Temple's bound by hand for the lowest S level of charges −3, −1, +6 with masses 4, 1, ∞

Particles 1, 2 and 3 have charges −3, −1, +6 and masses 4, 1, ∞, and move in continuous space. With ħ = 1,
H = p₁²/8 + p₂²/2 − 18/r₁ − 6/r₂ + 3/r₁₂,
where r₁ and r₂ are measured from particle 3.
The S sector has L = 0 and even parity. Its continuum starts at E∞ = −648, the 1s energy of the pair (1, 3). Enclose its lowest level E₁ with a single exponential, relative to the binding energy B = E∞ − E₁.

Bounds are rounded outwards (lower ones down, upper ones up). Gaps and the final percentages come from the printed numbers.

The next level. Removing the positive term 3/r₁₂ lowers the first levels to −666 (1s1s), −652.5 (1s2s), −650 (1s3s) and −649.125 (1s4s). On 1s1s, 1s2s and 1s3s, r₁₂ has the matrix D ≈ [0.25115, −0.092878, −0.040472; −0.092878, 1.0003, −0.30844; −0.040472, −0.30844, 2.2501], and by Cauchy–Schwarz 1/r₁₂ is at least the operator that is D⁻¹ on them and 0 elsewhere (Bazley's projection). Adding 3D⁻¹ to their energies gives [−653.516, 1.283, 0.400; 1.283, −649.237, 0.470; 0.400, 0.470, −648.595], with eigenvalues −653.884, −649.311 and −648.153. 1s4s and the higher states stay put, so, rounding down, E₂ ≥ −649.32. With no level in between, (H − E₁)(H + 649.32) ≥ 0, which is Temple's E₁ ≥ ⟨H⟩ − σ²/(−649.32 − ⟨H⟩) for a state with ⟨H⟩ < −649.32 and variance σ².

An uncorrelated function. Take φ = exp(−72r₁ − r₂), with θᵢ the angle at particle i:
Hφ/φ = −648.5 − 5/r₂ + 3/r₁₂.
Here ⟨1/r₂⟩ = 1 and ⟨1/r₁₂⟩ ≈ 0.9996, so ⟨H⟩ ≈ −648.500 − 5.000 + 2.999 = −650.501, which rounds up to −650.50. Also ⟨1/r₁₂²⟩ ≈ 1.995, ⟨1/r₂²⟩ = 2 and ⟨1/(r₂r₁₂)⟩ = 10440/5329. The covariances of 1/r₂ and 1/r₁₂ are
[1.000, 0.9595; 0.9595, 0.9958].
Weighted by the coefficients in Hφ/φ, the diagonal gives 25.00 + 8.96 and the cross terms −28.79, so σ² ≈ 5.17. Subtracting 5.17/1.18 gives −654.89 ≤ E₁ ≤ −650.50.

For scale, a separate calculation with 111 Hylleraas terms gives −652.5353 ≤ E₁ ≤ −652.5338, whose upper end gives B ≈ 4.53. These are several choices of exp(−αr₁ − βr₂ + γr₁₂), some tuned on a coarse grid:
choice | α, β, γ | E₁ ≤ | σ² | E₁ ≥ | gap/B
hydrogenic | 72, 6, 0 | −648.20 | 299 | none, as ⟨H⟩ > −649.32 | –
tuned for ⟨H⟩ at γ = 0 | 72, 3, 0 | −652.52 | 16.43 | −657.66 | 1.1
tuned for Temple at γ = 0 | 72, 1, 0 | −650.50 | 5.17 | −654.89 | 0.97
tuned for ⟨H⟩ | 72, 3, 0 | −652.52 | 16.43 | −657.66 | 1.1
tuned for Temple | 72, 1, 0 | −650.50 | 5.17 | −654.89 | 0.97
exact cusps | 72, 6, 2.4 | −651.679 | 617 | −914 | 58

One more term, ψ = (1 + t f) exp(−72r₁ − r₂), with t chosen for the lower bound:
f | t | E₁ ≤ | σ² | E₁ ≥ | gap/B
r₂ | 0.14 | −650.265 | 4.32 | −654.84 | 1.0
The table leaves out f = r₁₂, r₁₂², r₁r₂ cos θ₃, (r₁ − r₂)², r₁r₂, r₁, r₂² and (r₁₂ − r₂), each of which removes under 3% of the lower bound's error. For f = r₂, in Lehmann's form, E₁ ≥ −649.32 + ‖(H + 649.32)ψ‖²/⟨ψ|H + 649.32|ψ⟩ ≈ −649.32 − (6.569 + 7.758t + 2.923t²)/(1.181 + 1.540t + 0.04000t²), which at t = 0.14 is at least −654.84.

Measured from −652.5338, that function's upper bound is 50% of B higher and its lower bound 51% lower, against 300% without repulsion. Bazley's small matrix itself gives E₁ ≥ −653.89, which is 30% lower, and so beats every Temple bound from these one- and two-term functions.